Torsional levels of fluoronitromethane

Let φ be the O–N–C–F dihedral angle of fluoronitromethane (SMILES O=[N+]([O-])CF). In cm⁻¹, on 2π-periodic functions,

H = −(d/dφ)F(d/dφ) + V, F = 1.49 + 0.14 cos 2φ,
V = 438 − 429 cos 2φ − 9 cos 4φ.

V was fitted to MP2/def2-TZVPP energies along a relaxed scan (rms error 2 cm⁻¹), and F to the inverse reduced moment of inertia; the rounded numbers define H. Let E₀ < E₁ < … be the levels whose states are even in φ and have period π. Bound the ground level E₀ and the spacings above it, and find what they prove about the shape of fluoronitromethane. All claims are about this model, not about experiment.

Bounds, including derived ones, the tabulated min U and any figure marked "at least" or "at most", are rounded outwards (lower ones down, upper ones up). Percentages come from the printed numbers.

Between 0° and 90°, V peaks at 90° (858.0). The well at 0° has V = 0.000 and V″ = 1860.00, so its harmonic quantum is √(2·1.63000·1860.00) = 77.869 and its harmonic ground level 38.935.

For any S(φ), Barta's inequality with exp S gives E₀ ≥ min U, where U = V − (FS′)′ − FS′². A cosine series S makes U a polynomial in cos 2φ, whose minimum is checked by Sturm's theorem.

S = 5.8 cos 2φ gives U ≈ 337.753 − 399.142 cos 2φ + 94.495 cos 4φ + 4.710 cos 6φ, with the minimum 37.356 at 8°.

S = 7.4814 cos 2φ − 0.4061 cos 4φ gives a U with the minima 38.1876 at 0° and 38.1885 at 14°.

S = 8.2625 cos 2φ − 0.72041 cos 4φ + 0.053565 cos 6φ gives a U with the minima 38.22546 at 6° and 38.22560 at 19°.

cosines in S | best min U found | distance to the upper bound 38.228286, relative to the zero-point energy 38.2 | time
1 | 37.35 | 2.3% | 100 ms
2 | 38.187 | 0.11% | 100 ms
3 | 38.2254 | 0.0076% | 200 ms
4 | 38.22802 | 0.00070% | 300 ms

Excited levels need another argument. Keep cos mφ for even m ≤ M. Within the omitted waves H ≥ 1.35m², and only the first 2 of them couple back, so a finite matrix bounds every level from below. That floor passes E₁ only from m ≈ √(187.0/1.35) = 11.8. The upper ends are Ritz values, and the results after this table use M = 28. Rows that would repeat the one above are left out.

M | E₀ | E₁ | time
8 | [8, 41] | [59, 236] | 6 ms
12 | [38.05, 38.30] | [142, 192] | 7 ms
16 | [38.2276, 38.2288] | [186.84, 187.12] | 7 ms
20 | [38.228284, 38.228287] | [187.03718, 187.03793] | 8 ms
24 | [38.228285, 38.228286] | [187.037576, 187.037577] | 10 ms

In this table Barta's bound with 4 cosines is passed at M = 20. The lowest harmonic level, 38.935, is too high by at least 0.70.

With E₁ in [187.037576, 187.037577], the spacing E₁ − E₀ is 148.80 to 148.81. The same truncation works in the other sectors, where the bounds are subtracted before rounding. Among sin mφ with even m, the lowest level is 75.575 to 75.576 above E₀. Among cos mφ with odd m, the lowest level is at most 2×10⁻¹⁰ above E₀. Among sin mφ with odd m, the lowest level is 75.575 to 75.576 above E₀. E₀ is about 819.8 below the lowest peak, at 90°.

Gaps and ratios use the printed bounds unless stated. Intermediate decimals and uncertified values are each rounded from full precision.